Temple and Schur bounds for Mn₅ as a 5-site fragment of the square lattice

All 5 sites are Mn²⁺ (s = 5/2). H = Σ J Sᵢ·Sⱼ over 5 bonds (model values, cm⁻¹):
J = 4 on 1–4
J = 3 on 4–5
J = 2 on 1–2, 2–3, 2–5
Bound E(S), the lowest energy of total spin S, and find the ground state's spin.

Bounds are rounded outwards (lower ones down, upper ones up), and the squared elements w and the terms of Schur's sum are rounded up. Errors and differences come from the printed numbers.

With S(…) summing spins, H is H₀ = 3 S(1,5)·S₄ + 2 S(1,3,4,5)·S₂ plus V = S₁·S₄ − 2 S₂·S₄. If S(1,5), S(1,4,5) and S(1,3,4,5) have spins a, b and c, H₀ has Kambe's levels ε = −1.5 a(a+1) + 1.5 b(b+1) − c(c+1) + S(S+1) − 21.875. Piece by piece,
  S₁·S₄ ≥ −(5/2)×(5/2 + 1) = −8.75
  −2 S₂·S₄ ≥ −2×(5/2)×(5/2) = −12.5
So V ≥ −8.75 − 12.5 = −21.25.

By Weyl, a sector's nth level is at least its nth ε − 21.25; ρ is this bound for n = 2. Its first Kambe state has ⟨H⟩ = η ≥ E, where each bond of V adds J × projection factors × the dot product of the groups it joins. V's squared elements w to other states follow from 6j symbols, and only nonzero ones are listed. Temple gives E ≥ η − Σw/(ρ − η) if η < ρ. The Schur complement gives E ≥ L if L < ρ and Σ w/(ε − 21.25 − L) ≤ η − L.

S = 5/2, 111 multiplets: (a, b, c) = (5, 5/2, 5) at ε = −75, (5, 5/2, 4) at −65, (5, 7/2, 5) at −64.5, (4, 5/2, 5) at −60, …
  η = −75 + 1×(1/2)×(−15) − 2×(−5/14)×(−15) = −1305/14, between −93.21429 and −93.21428, and ρ = −86.25.
  To (5, 5/2, 4) at −65: w = 2²×6875/7056 < 3.8974
  To (5, 7/2, 5) at −64.5: w = 2²×675/196 < 13.776
  To (4, 5/2, 5) at −60: w < 1.9098
  To (5, 7/2, 4) at −54.5: w = 2²×25/588 < 0.17007
  Temple: E ≥ −93.21429 − 19.75327/6.96428 ≥ −96.051.
  Schur: L = −95.244 works, as 3.8974/8.994 + 13.776/9.494 + 1.9098/13.994 + 0.17007/19.494 ≤ 0.43334 + 1.45103 + 0.13648 + 0.00873 = 2.02958 ≤ 2.02971.

S = 3/2, 84 multiplets: (a, b, c) = (5, 5/2, 4) at ε = −70, (4, 3/2, 4) at −62.5, (5, 5/2, 3) at −62, (5, 7/2, 4) at −59.5, …
  η = −70 + 1×(1/2)×(−15) − 2×(−5/14)×(−25/2) = −605/7, between −86.42858 and −86.42857, and ρ = −83.75.
  To (5, 5/2, 3) at −62: w = 2²×1875/1372 < 5.4665
  To (5, 7/2, 4) at −59.5: w = 2²×20625/3136 < 26.308
  To (4, 5/2, 4) at −55: w < 1.9098
  To (5, 7/2, 3) at −51.5: w = 2²×2025/21952 < 0.36899
  Temple: E ≥ −86.42858 − 34.05329/2.67857 ≥ −99.142, worse than Weyl's −91.25.
  Schur: L = −90.17 works, as 5.4665/6.92 + 26.308/9.42 + 1.9098/13.92 + 0.36899/17.42 ≤ 0.78996 + 2.79279 + 0.1372 + 0.02119 = 3.74114 ≤ 3.74142.

S = 7/2, 120 multiplets: (a, b, c) = (5, 7/2, 6) at ε = −69.5, (5, 5/2, 5) at −68, (5, 5/2, 4) at −58, (5, 7/2, 5) at −57.5, …
  η = −69.5 + 1×(1/2)×(−23/2) − 2×(−11/108)×(−35/2) = −2128/27, between −78.8149 and −78.8148, and ρ = −89.25.
  To (5, 5/2, 5) at −68: w = 2²×975/176 < 22.16
  To (5, 7/2, 5) at −57.5: w = 2²×3575/46656 < 0.3065
  To (5, 9/2, 6) at −56: w = 2²×15925/5832 < 10.93
  To (4, 7/2, 6) at −54.5: w = 4
  To (5, 9/2, 5) at −44: w = 2²×3185/128304 < 0.0993
  Temple fails, as η ≥ ρ.
  Schur: L = −91.208 works, as 22.16/1.958 + 0.3065/12.458 + 10.93/13.958 + 4/15.458 + 0.0993/25.958 ≤ 11.3177 + 0.0247 + 0.7831 + 0.2588 + 0.0039 = 12.3882 ≤ 12.3931. Weyl's −90.75 is better.

Diagonalization certifies −94.11337 ≤ E(5/2) ≤ −94.11336. Errors from that upper end, relative to η − E ≈ −93.21428 + 94.11336 = 0.89908, with Schur and Ritz keeping the lowest Kambe states exactly:
  Weyl: ≥ −96.25 (238%)
  Temple: ≥ −96.051 (216%)
  1 state: ≥ −95.244 (126%), ≤ −93.21428 (100%)
  2 states: ≥ −94.885 (86%), ≤ −93.495 (69%)
  3 states: ≥ −94.224 (12%), ≤ −93.997 (13%)
  5 states: ≥ −94.162 (5.4%), ≤ −94.068 (5.0%)
  9 states: ≥ −94.1212 (0.87%), ≤ −94.1047 (0.96%)
  16 states: ≥ −94.11397 (0.068%), ≤ −94.11251 (0.095%)
Second-order perturbation theory, −93.21428 − 3.8974/10 − 13.776/10.5 − 1.9098/15 − 0.17007/20.5 ≈ −95.052, is too low by 104% of η − E.

For other spins Weyl gives E(1/2) ≥ −86.25 from (5, 5/2, 3), E(9/2) ≥ −82.25 from (5, 9/2, 7), E(11/2) ≥ −71.25 from (5, 9/2, 7), and no less for the rest. So S = 5/2 is lowest, by between −90.75 + 94.11336 = 3.36336 and −86.42857 + 94.11337 = 7.6848 cm⁻¹.